Free energy of the spin-½ anisotropic XY ferromagnet in a field on the edge-decorated triangular lattice at T = 5

The infinite edge-decorated triangular lattice has sites A, B, C and D in each cell (x,y). The bonds are A–B, A–B(−1,0), B–C, B–C(1,−1), B–D, B–D(0,−1) and their translates, where a bare letter means cell 0. Each site has Pauli matrices X, Y, Z, and H is the sum of −2 XᵢXⱼ − YᵢYⱼ over bonds and −2 Zᵢ over sites. Bound f = −T ln tr e^(−H/T) per site.

Bounds are rounded outwards (lower ones down, upper ones up). Gaps and their scale Δ come from the printed numbers, and Δ is rounded up.

Cover the lattice with copies of a tile of N sites. The product of their Gibbs states gives Nf ≤ −T ln tr e^(−H_tile/T) + ⟨cut bonds⟩ (Gibbs–Bogoliubov). For a lower bound, put bonds related by H's symmetries in one class, and divide each coupling in the tile by the share of its class that the tiles keep. H is then the mean of that tiling's symmetric images, and as f is concave in H, Nf is at least the scaled tile's free energy.

The tile 1 = A, 2 = B, 3 = C, 4 = D has these levels.
even number of ↓: the characteristic polynomial has the factor E⁴ − 106E² + 2313, and the levels are −8.676, −5.543, −3 (×2), 3 (×2), 5.543, 8.676
odd number of ↓: the characteristic polynomial has the factor E⁴ − 90E² + 185, and the levels are −9.375, −√17 (×2), −1.451, 1.451, √17 (×2), 9.375
With them unrounded, the trace is e^(1.88) + e^(1.74) + e^(1.11) + 2e^(0.82) + 2e^(3/5) + … ≈ 28.1466, and the cut bonds average zero, so f ≤ −4.1717. Scaling 1–2, 2–3, 2–4 by 2 makes the trace e^(3.00) + e^(2.68) + e^(1.44) + e^(1.24) + 2e^(6/5) + … ≈ 56.05, so f ≥ −5.0329.

These are the bounds from the most compact tiles found, with times that leave out that search.
N | bonds kept | f ≥ | f ≤ | time
4 | 3 of 6 | −5.0329 | −4.1717 | 0.03 s
8 | 7 of 12 | −4.8797 | −4.2230 | 0.06 s

Now order the sites by y, then x, then letter. Give each a shield, a few earlier sites, and let h be its bonds to earlier sites plus its field. By strong subadditivity, f is at least the mean over sites of ⟨h⟩ − T[S(site and shield) − S(shield)]. Each term alone is at least −T ln λmax(R), where R is e^(−h/T) traced over the site.
A has the earlier neighbour B(−1,0), and R has eigenvalues 2.351, 2.395. Its shield then grows by C(1,−1), D(0,−1), D(−1,0).
B has the earlier neighbours A, C(1,−1), D(0,−1), and R has eigenvalues 2.351 (×2), 2.395 (×2), 2.575, 2.682, 4.000, 4.019. Its shield then grows by D(−1,0).
C has the earlier neighbour B, and R has eigenvalues 2.351, 2.395. Its shield then grows by D(−1,0), C(−1,0), D(−2,0).
D has the earlier neighbour B, and R has eigenvalues 2.351, 2.395. Its shield then grows by C, D(−1,0), C(2,−1).
So −(5/4) ln(2.395 × 4.019 × 2.395 × 2.395) gives f ≥ −5.02. The Markov entropy decomposition instead minimizes that mean over density matrices that agree wherever their images under H's symmetries overlap, with shields grown to k sites. Its gap to the best tiling's f ≤ −4.2230 is given relative to Δ = 1.07, the most that the best lower bound lets f lie below −T ln 2.
k | unknown averages | f ≥ | gap/Δ | time
1 | 41 | −4.7260 | 47% | 0.2 s
2 | 61 | −4.5820 | 34% | 0.2 s
3 | 153 | −4.5624 | 32% | 0.3 s
4 | 770 | −4.5302 | 29% | 3 s

These are some uncertified averages in the density matrices that attain those bounds, with a dash where none of them holds the sites.
average | k = 1 | k = 2 | k = 4
⟨XX⟩ on A, B | 0.478 | 0.435 | 0.393
⟨YY⟩ on A, B | 0.172 | 0.146 | 0.150
⟨Z⟩ on A | 0.308 | 0.324 | 0.327
⟨Z⟩ on B | 0.227 | 0.225 | 0.235
⟨XX⟩ on A, C(1,−1) | 0.762 | 0.384 | 0.268
⟨XX⟩ on B(−1,0), C(1,−1) | – | 0.799 | 0.496
⟨XX⟩ on A, D(0,−1) | 0.762 | 0.308 | 0.189
⟨XX⟩ on B, D(−1,0) | – | 0.653 | 0.249

With translations as the only lattice symmetry, k = 3 gives −4.5965. For comparison, the high-temperature series −T ln 2 − (23/4)T⁻¹ + (563/24)T⁻³ is no bound. It is set beside the bounds on f here.
T | k = 3 ≥ | tiles ≤ | series
20 | −14.151 | −14.070 | −14.148
10 | −7.502 | −7.338 | −7.483
5 | −4.563 | −4.223 | −4.428
5/2 | −3.631 | −2.982 | −2.532
5/4 | −3.529 | −2.610 | 6.544